15 repelling beads joined by 14 springs into a star with arms of 2, 3, 3, 3 and 3 springs

Classical beads a to o move in three dimensions. Each of the springs ab, bc, cd, de, dg, dj, dm, ef, gh, hi, jk, kl, mn, no has the energy r²/2, and each of the 105 pairs of beads adds 1/r, r being their distance. Springs can cross. Enclose the lowest energy E₀.

Bounds are rounded outwards (lower ones down, upper ones up), the best c down, and energies in other dimensions up. Unless stated otherwise, gaps come from the printed bounds.

For any w > 0, 1/r ≥ m(w) − wr²/2 with m = (3/2)w^(1/3), and equality at w = 1/r³. Giving each pair a weight w leaves Σ m(w) plus a quadratic form in the positions, with the matrix Ω = L − L(w), where L is the springs' graph Laplacian and L(w) that of the weights. So Ω ⪰ 0 proves E₀ ≥ Σ m(w).

Equal weights. The degrees are 1, 2, 2, 5, 2, 1, 2, 2, 1, 2, 2, 1, 2, 2, 1, and det(λ − L) = λ(λ − 1)(λ − 3)(λ³ − 5λ² + 6λ − 1)³(λ³ − 9λ² + 18λ − 5). Its lowest nonzero root, 0.1981, must cover the eigenvalue 15w of L(w), so w = 0.0132 (rounded down) and E₀ ≥ 37.22.

Paths. There are 14, 19, 24, 26, 16, 6 pairs at graph distances D = 1, 2, 3, 4, 5, 6. Try w = c/D³. By Cauchy–Schwarz a pair's r² is at most D times the sum of r² along a shortest path, so it loads each spring there by c/D², shared equally among such paths. The loads, divided by c, are
cd dg dj dm: 1 + 5/4 + 9/9 + 11/16 + 7/25 + 3/36 = 4.3008
de: 1 + 5/4 + 8/9 + 8/16 + 4/25 = 3.7989
bc gh jk mn: 1 + 2/4 + 5/9 + 8/16 + 7/25 + 3/36 = 2.9189
ef: 1 + 1/4 + 4/9 + 4/16 + 4/25 = 2.1044
ab hi kl no: 1 + 1/4 + 1/9 + 4/16 + 4/25 + 3/36 = 1.8544
Loads up to 1 keep Ω ⪰ 0, so c ≈ 0.2325. The unrounded c gives m ≈ 0.9224, 0.4612, 0.3075, 0.2306, 0.1845, 0.1537 and E₀ ≥ 38.92. Testing Ω directly allows c = 0.3526, for 44.71.

Free weights. E is convex in the Gram matrix of the beads, so its minimum in 14 dimensions is easy to find, and its unrounded distances give the best w, here rounded down.
pairs | D | r | w | m | r in 3D
ab hi kl no | 1 | 1.188 | 0.596 | 1.2623 | 1.19
bc gh jk mn | 1 | 1.452 | 0.326 | 1.0324 | 1.46
cd dg dj dm | 1 | 1.785 | 0.175 | 0.8390 | 1.78–1.80
de | 1 | 1.629 | 0.231 | 0.9204 | 1.63
ef | 1 | 1.241 | 0.522 | 1.2078 | 1.25
ac gi jl mo | 2 | 2.640 | 0.0543 | 0.5680 | 2.65
bd dh dk dn | 2 | 3.237 | 0.0294 | 0.4630 | 3.24–3.26
ce eg ej em | 2 | 2.660 | 0.0531 | 0.5638 | 2.36–3.41
cg cj cm gj gm jm | 2 | 2.848 | 0.0432 | 0.5263 | 2.59–3.11
df | 2 | 2.870 | 0.0422 | 0.5222 | 2.87
ad di dl do | 3 | 4.425 | 0.0115 | 0.3386 | 4.43–4.44
be eh ek en | 3 | 3.912 | 0.0167 | 0.3834 | 3.55–4.87
bg bj bm ch ck cn gk gn hj hm jn km | 3 | 4.104 | 0.0144 | 0.3649 | 3.78–4.43
cf fg fj fm | 3 | 3.688 | 0.0199 | 0.4065 | 3.32–4.65
ae ei el eo | 4 | 5.014 | 0.00793 | 0.2991 | 4.63–6.06
ag aj am ci cl co gl go ij im jo lm | 4 | 5.208 | 0.00707 | 0.2879 | 4.86–5.56
bf fh fk fn | 4 | 4.747 | 0.00934 | 0.3159 | 4.21–6.11
bh bk bn hk hn kn | 4 | 5.174 | 0.00722 | 0.2899 | 4.73–5.63
af fi fl fo | 5 | 5.740 | 0.00528 | 0.2612 | 5.13–7.31
ah ak an bi bl bo hl ho ik in ko ln | 5 | 6.167 | 0.00426 | 0.2432 | 5.65–6.68
ai al ao il io lo | 6 | 7.077 | 0.00282 | 0.2119 | 6.48–7.68
Ω has the diagonal 0.283, 0.945, 1.178, 3.863, 0.936, 0.298, 1.178, 0.945, 0.283, 1.178, 0.945, 0.283, 1.178, 0.945, 0.283, and exact elimination finds only the positive pivots 0.283, 0.367, 0.199, 1.01, 0.723, 0.001, 0.814, 0.484, 0.0009, 0.654, 0.452, 0.0008, 0.173, 0.01. So E₀ ≥ 46.50. Weights of 14 digits (0.02 s) give 46.53, and with the best of 150 descents in 3D,
46.53 ≤ E₀ ≤ 46.85.

Relative to the upper bound, the gap is 21% with equal weights, 17% with paths, 4.6% with the best c and 0.68% with free weights. The relaxed optimum spans 4 dimensions (numerically), with Σx² = 42.5, 42.5, 42.5, 15.7 along its principal axes. The trial has Σx² = 50.2, 50.2, 43.9. Of the gap, from unrounded values, 0.1% is the quadratic form Ω, and the tangents lose 99.9%, led by the rows of ce (19.1%), cf (11.8%) and bf (11.1%). The best energies found in 1D (68.46) and in 2D (47.75) obey the same bound.